Ground-state bootstrap of an anharmonic well in a magnetic field

A spinless particle of unit mass and charge moves in ℝ³, with ħ = 1, in a uniform field B = 4 along z. H = ½(p − A)² + V, with A = ½B(−y, x, 0) and
  V = 0.25(x² − 2)² + (y − x²/4)² + 3z² + 0.5x²z².
Bound the ground energy E₀ on both sides.

Bounds, including those on trial energies, are rounded outwards (lower ones down, upper ones up). Widths, growth factors and percentages come from the printed numbers, and keep two significant digits.

Expanded,
  H = 0.5p_x² + 0.5p_y² + 0.5p_z² − 2xp_y + 2yp_x + 0.3125x⁴ + 0.5x²z² − 0.5x²y + x² + 3y² + 3z² + 1.
Means are averaged over the symmetries z → −z; x → −x with complex conjugation. The equations of motion are
  i[H, x] = p_x + 2y
  i[H, y] = p_y − 2x
  i[H, z] = p_z
  i[H, p_x] = 2p_y − 1.25x³ − xz² + xy − 2x
  i[H, p_y] = −2p_x + 0.5x² − 6y
  i[H, p_z] = −x²z − 6z
and stationarity gives
  O = x: ⟨p_x⟩ + 2⟨y⟩ = 0
  O = p_y: −2⟨p_x⟩ + 0.5⟨x²⟩ − 6⟨y⟩ = 0
  O = xy: ⟨xp_y⟩ + ⟨yp_x⟩ − 2⟨x²⟩ + 2⟨y²⟩ = 0
  O = xp_x: ⟨p_x²⟩ + 2⟨xp_y⟩ + 2⟨yp_x⟩ − 1.25⟨x⁴⟩ − ⟨x²z²⟩ + ⟨x²y⟩ − 2⟨x²⟩ = 0
  O = yp_y: ⟨p_y²⟩ − 2⟨xp_y⟩ − 2⟨yp_x⟩ + 0.5⟨x²y⟩ − 6⟨y²⟩ = 0
No operator lowers the ground energy, so ⟨O†[H, O]⟩ ≥ 0:
  O = x − iy: −⟨xp_y⟩ + ⟨yp_x⟩ + 2⟨x²⟩ + 2⟨y²⟩ + 1 ≥ 0
  O = p_x + ip_y: −2⟨p_x²⟩ − 2⟨p_y²⟩ + 1.25⟨x³p_y⟩ + ⟨xz²p_y⟩ + 0.5⟨x²p_x⟩ − ⟨xyp_y⟩ + 2⟨xp_y⟩ − 6⟨yp_x⟩ + 1.875⟨x²⟩ + 0.5⟨z²⟩ − 0.5⟨y⟩ + 4 ≥ 0
  O = p_x − ip_y: 2⟨p_x²⟩ + 2⟨p_y²⟩ − 1.25⟨x³p_y⟩ − ⟨xz²p_y⟩ − 0.5⟨x²p_x⟩ + ⟨xyp_y⟩ − 2⟨xp_y⟩ + 6⟨yp_x⟩ + 1.875⟨x²⟩ + 0.5⟨z²⟩ − 0.5⟨y⟩ + 4 ≥ 0
  O = p_x − ix: −⟨p_x²⟩ + 2⟨xp_y⟩ − 2⟨yp_x⟩ − 1.25⟨x⁴⟩ − ⟨x²z²⟩ + ⟨x²y⟩ − 0.125⟨x²⟩ + 0.5⟨z²⟩ − 0.5⟨y⟩ + 1.5 ≥ 0
  O = p_z − iz: −⟨p_z²⟩ − ⟨x²z²⟩ + 0.5⟨x²⟩ − 6⟨z²⟩ + 3.5 ≥ 0
Products of x and p are Weyl-ordered.

The lowest Landau level and V ≥ 0 give E₀ ≥ 2. With mixed moments, H equals 3.3 + 0.5x²z² + Σ v†Gv, where the positive pivots of G's Gaussian elimination show that it is a sum of squares:
  v = (ip_y, p_x, y, x², ix, 1), G = [0.5, 0.467, 1.18, −0.062, −1, 0; 0.467, 0.5, 1, 0, −0.95, 0; 1.18, 1, 3, −0.25, −2.34, 0; −0.062, 0, −0.25, 0.3125, 0.11, −0.503; −1, −0.95, −2.34, 0.11, 2.006, 0; 0, 0, 0, −0.503, 0, 1.05], pivots ≈ 0.50, 0.064, 0.052, 0.25, 0.0014, 0.036
    v†Gv = 0.5p_x² + 0.5p_y² − 2xp_y + 2yp_x + 0.3125x⁴ − 0.5x²y + x² + 3y² − 1.08
  v = (ip_z, z), G = [0.5, 1.22; 1.22, 3], pivots ≈ 0.50, 0.023
    v†Gv = 0.5p_z² + 3z² − 1.22
So E₀ ≥ 3.3.

By themselves, squares O†O with O above weight 2 add nothing, since their leading terms can't cancel. They count in the rows that impose both ⟨O†O⟩ ≥ 0 and ⟨O†[H, O]⟩ ≥ 0. The weights are 1 for x and z and 2 for y and each momentum. The table has the least and greatest ⟨H⟩ that the constraints allow, for all O up to a weight, from exactly checked semidefinite duals. The width between them is relative to E₀ − min V ≈ 3.97.

constraints | free moments | lower | upper | width | seconds
squares only | 18 | 3.35 | none | — | 0.06
both, weight 2 | 10 | 3.35 | 4.19 | 0.21 | 0.07
both, weight 3 | 30 | 3.904 | 4.14 | 0.059 | 0.1
both, weight 4 | 65 | 3.9665 | 4.019 | 0.013 | 1
both, weight 5 | 139 | 3.96997 | 3.982 | 0.0030 | 18
both, weight 6 | 239 | 3.9706119 | 3.97121 | 1.5×10⁻⁴ | 220

A trial state with 24 oscillator states a mode gives E₀ ≤ 3.9706190. With constraints left out at weight 4, each bound's distance from the opposite end of the best interval, [3.9706119, 3.9706190], grows by the factor in brackets:

restriction | lower | upper
momenta appear in no product | 3.77 (×49) | 4.16 (×3.9)
no product of two momenta | 3.948 (×5.5) | 4.049 (×1.6)
no O above weight 2 mixes variables | 3.83 (×34) | 4.13 (×3.3)
⟨O†[H, O]⟩ ≥ 0 only to weight 3, stationarity kept | 3.904 (×16) | 4.14 (×3.5)
⟨O†O⟩ only to weight 3 | 3.937 (×8.2) | 4.042 (×1.5)

With ⟨H⟩ at most the trial state's energy, the constraints bound other means, beside uncertified values.

mean of | certified at weight 4 | an optimum with squares only
L = xp_y − yp_x | [2.23, 2.55] | 3.83
x² + y² | [1.54, 1.69] | 2.38
y | [0.310, 0.338] | 0.50
x² − y² | [0.944, 1.017] | 1.63
(x² + y²)² | [3.79, 4.23] | not fixed

The trial states (x + iy)ᵐ exp(−(x² + y²)/4v − z²/0.76) have energies
  m = 0: 0.25/v + 4233/1900 + 4.095v + 0.9375v² ≤ 4.307 at v = 0.23
  m = 1: 0.5/v + 433/1900 + 8.19v + 2.8125v² ≤ 4.435 at v = 0.23
At B = 0, weight 4 and a trial state put the ground energy in [2.77877, 2.77900], so the diamagnetic shift is in [1.191611, 1.191849]. Keeping the zero-field state adds B²⟨x² + y²⟩/8 ≈ 2.90, which is 140% above the shift's upper bound. In other fields, at weight 4:

B | E₀ | ⟨xp_y − yp_x⟩
2 | [3.188, 3.218] | [0.62, 0.85]
6 | [4.82, 4.93] | [2.9, 4.7]
8 | [5.73, 5.87] | [4.4, 6.6]